Anisotropic chiral Rabi model with a Kerr term: lowest level of a sector

A doublet (σz = ±1, σ₊ = σ₋† = |↑⟩⟨↓|) couples to untruncated oscillators a and b. In units of a's quantum,
H = a†a + b†b + 0.1σz + 0.1a†²a² + 0.4(aσ₊ + a†σ₋) + 1.5(b†σ₊ + bσ₋).
Enclose the lowest energy E among the states that H connects to |0,0,↓⟩ (no quanta in a, none in b).

Bounds are rounded outwards (lower ones down, upper ones up). Gaps, misses and percentage errors come from the printed numbers.

aσ₊ annihilates |0,0,↓⟩, and b†σ₊ and a†σ₋ alternately generate |0,0,↓⟩, |0,1,↑⟩, |1,1,↓⟩, |1,2,↑⟩, |2,2,↓⟩, …. In this chain d(n) = ⟨n|H|n⟩ and β(n) = ⟨n−1|H|n⟩², counting sites from 0.
|j,j,↓⟩: d(2j) = j + j − 0.1 + 0.1j(j−1) = 0.1j² + 1.9j − 0.1, β(2j) = 0.16j.
|j,j+1,↑⟩: d(2j+1) = j + (j+1) + 0.1 + 0.1j(j−1) = 0.1j² + 1.9j + 1.1, β(2j+1) = 2.25(j+1).
Thus d = −0.1, 1.1, 1.9, 3.1, 4.1, 5.3, 6.5, 7.7, … and β = 0, 2.25, 0.16, 4.5, 0.32, 6.75, 0.48, 9, ….

For any weight q > 0, a link can lower the energy by at most qψ(n)² + (β/q)ψ(n−1)², by a completed square. So H ≥ diag R, with R(n) = d(n) − q(n) − β(n+1)/q(n+1) and q(0) = 0. The weights q(2j) = 2j and q(2j+1) = 2(j+1) give
R(2j) = 0.1j² + 1.9j − 0.1 − 2j − 1.125 = 0.1j² − 0.1j − 1.225,
R(2j+1) = 0.1j² + 1.9j + 1.1 − 2(j+1) − 0.08 = 0.1j² − 0.1j − 0.98.
So R = −1.225, −0.98, −1.225, −0.98, −1.025, … and E ≥ R(0) = −1.225.

Now keep sites 0 to 4 exact. For the tail, q(2j) = 1.6j and q(2j+1) = 2(j+1) give
R(2j) = 0.1j² + 1.9j − 0.1 − 1.6j − 1.125 = 0.1j² + 0.3j − 1.225,
R(2j+1) = 0.1j² + 1.9j + 1.1 − 2(j+1) − 0.1 = 0.1j² − 0.1j − 1.
Beyond site 4, R(n) ≥ R(5) = −0.8 ≥ x = −1.143, so there the pivots of H − x, eliminated inwards by p(n) = d(n) − x − β(n+1)/p(n+1), are at least q(n). From q(5) = 6, rounding down:
p(4): 5.243 − 6.75/6 → 4.118
p(3): 4.243 − 0.32/4.118 → 4.165
p(2): 3.043 − 4.5/4.165 → 1.962
p(1): 2.243 − 0.16/1.962 → 2.161
p(0): 1.043 − 2.25/2.161 → 0.001
All are positive, so E ≥ −1.143. The state ψ = (50, −35, 7, −4) has Σψ² = 3790 and Σdψ² = −250 + 1347.5 + 93.1 + 49.6 = 1240.2, and the links subtract 2(1750√2.25 + 245√0.16 + 28√4.5) ≥ 5564.7, so ⟨H⟩ ≤ (1240.2 − 5564.7)/3790 ≤ −1.141.

The coupling lowers the level by S = d(0) − E ≈ 1.04. Each row is a separate certificate, whose pivots keep more digits than the worked ones.
last site kept | lower (pivots) | upper (chain cut there) | gap/S | time
1 | −1.148 | −1.115 | 0.032 | 3 ms
2 | −1.1423 | −1.1323 | 0.0096 | 3 ms
3 | −1.14173 | −1.14138 | 3.4e-4 | 3 ms
4 | −1.141644 | −1.141585 | 5.7e-5 | 3 ms
6 | −1.14163886 | −1.14163874 | 1.2e-7 | 3 ms
7 | −1.1416388481 | −1.1416388466 | 1.4e-9 | 3 ms

The bound −1.225 misses by 8.0% of S, of which 95.0% is ⟨R⟩ − R(0) and 5.0% the dropped squares. Uncertified, ⟨a†a⟩ ≈ 0.0169, ⟨b†b⟩ ≈ 0.340 and ⟨σz⟩ ≈ −0.353.

Second-order perturbation theory about site 0 gives −0.1 − 2.25/1.2 ≈ −1.975, which is too low by 80% of S. Fourth order adds (2.25/1.2²)(2.25/1.2 − 0.16/2) ≈ 2.805, and the sum, 0.830, is too high by 190% of S.

With the couplings scaled by λ, new round weights, and the miss and S taken from each row's upper bound:
λ | bound from the least R | E | its miss/S
0.25 | −0.21250 | [−0.20793, −0.20792] | 4.2%
0.5 | −0.4750 | [−0.4642, −0.4641] | 3.0%
1.5 | −2.350 | [−1.910, −1.909] | 24%
2 | −3.700 | [−2.757, −2.756] | 36%
3 | −6.85 | [−4.89, −4.88] | 41%